Certified correlations of a spin-½ Heisenberg branched chain with four sites and two pendant spins per cell

Each cell n ∈ ℤ has spins aₙ, bₙ, cₙ and dₙ of length ½ (ħ = 1), and

H = Σₙ [aₙ·bₙ + bₙ·cₙ + bₙ·dₙ + dₙ·bₙ₊₁].

Bound the mean of O = bₙ·dₙ, averaged over n, in every ground state, and then other correlations.

Bounds, including those on probabilities, are rounded outwards (lower ones down, upper ones up). Widths and probabilities come from the printed bounds.

The spectrum of O runs from −0.75 to 0.25. A matrix-product state of bond dimension χ = 32 has energy at most U = −1.467 per cell. A ground state of H is a trial state for H + tΣₙO, so if that operator's energy is at least L(t), then t⟨O⟩ ≥ L(t) − U.

For t = 0.5, that operator is the sum of the translates of

K = a₂·b₂ + b₂·c₂ + 1.5 b₂·d₂ + d₁·b₂.

The sectors of K begin at −1.286 for total spin ½, −(5 + 2√19)/8 ≈ −1.715 for 3/2 and 1.125 for 5/2. So ⟨O⟩ ≥ (−1.715 + 1.467)/0.5 ≥ −0.496.

For t = −0.5, take

K = a₂·b₂ + b₂·c₂ + 0.5 b₂·d₂ + d₁·b₂.

The sectors of K begin at −1.125 for total spin ½, −(3 + 2√15)/8 ≈ −1.3432 for 3/2 and 0.875 for 5/2. So ⟨O⟩ ≤ (−1.344 + 1.467)/(−0.5) ≤ −0.246.

Averaged over translations, any state's density matrix on the consecutive sites b₁, c₁, d₁, a₂, b₂, c₂, d₂, a₃, b₃, c₃, d₃ (written b₁…d₃) has equal marginals on its first and last seven spins. Minimizing the energy over all such matrices, at round values of t picked with hindsight from the optimization below, gives:

t | L(t) | ⟨O⟩
−0.2 | −1.4056 | ≤ −0.307
−0.1 | −1.4357 | ≤ −0.313
−0.05 | −1.4517 | ≤ −0.306
0.05 | −1.4854 | ≥ −0.368
0.1 | −1.5031 | ≥ −0.361
0.2 | −1.5403 | ≥ −0.367

With t optimized for each side (in places only coarsely), and shown rounded, the interval closes as follows. Each row rests on separate certificates, which are not printed. Widths are fractions of the operator's spectral range.

best cluster tried of each length, by L(0) | L(0) | best t found (lower, upper) | ⟨O⟩ | width | time
d₁…d₂ | −1.50001 | 0.58, −0.51 | −0.495 to −0.247 | 25% | 0.3 s
c₁…d₂ | −1.490 | 0.398, −0.398 | −0.490 to −0.259 | 23% | 0.05 s
c₁…a₃ | −1.480 | 0.31, −0.309 | −0.431 to −0.270 | 16% | 0.06 s
b₁…a₃ | −1.479 | 0.321, −0.3058 | −0.425 to −0.277 | 15% | 0.1 s
d₁…d₃ | −1.4704 | 0.17, −0.168 | −0.379 to −0.299 | 8.0% | 0.2 s
c₁…d₃ | −1.4694 | 0.1437, −0.14 | −0.371 to −0.304 | 6.7% | 0.7 s
b₁…d₃ | −1.4682 | 0.10, −0.10 | −0.361 to −0.313 | 4.8% | 8 s

Without any U, b₁…d₃ allows −0.75 to 0.25; with U = −0.99999 (χ = 1), −0.723 to 0.224; with U = −1.4629 (χ = 2), −0.387 to −0.286.

The same method bounds other means. The last two columns, from the density matrix that gives L(0) and from the trial state, are uncertified.

operator | spectral range | proved on b₁…d₃ | width | at L(0) | trial state
aₙ·bₙ | 1 | −0.421 to −0.373 | 4.8% | −0.397 | −0.399
bₙ·dₙ | 1 | −0.361 to −0.313 | 4.8% | −0.337 | −0.335
cₙ·dₙ | 1 | 0.227 to 0.239 | 1.2% | 0.234 | 0.234
aₙ·cₙ | 1 | 0.2476 to 0.25 | 0.24% | 0.2499 | 0.2500
cₙ·aₙ₊₁ | 1 | 0.195 to 0.214 | 1.9% | 0.205 | 0.203
bₙ·aₙ₊₁ | 1 | −0.183 to −0.139 | 4.4% | −0.161 | −0.157
bₙ·bₙ₊₁ | 1 | 0.128 to 0.159 | 3.1% | 0.144 | 0.138
dₙ·dₙ₊₁ | 1 | 0.213 to 0.230 | 1.7% | 0.221 | 0.218
cₙ·dₙ₊₁ | 1 | 0.186 to 0.208 | 2.2% | 0.198 | 0.194

These averages over n have consequences. The spins aₙ and bₙ are entangled for at least some n, as −0.373 < −0.25, the limit for separable states, and form a singlet with mean probability 62.3 to 67.1%. The spins bₙ and dₙ are entangled for at least some n, as −0.313 < −0.25, and form a singlet with mean probability 56.3 to 61.1%.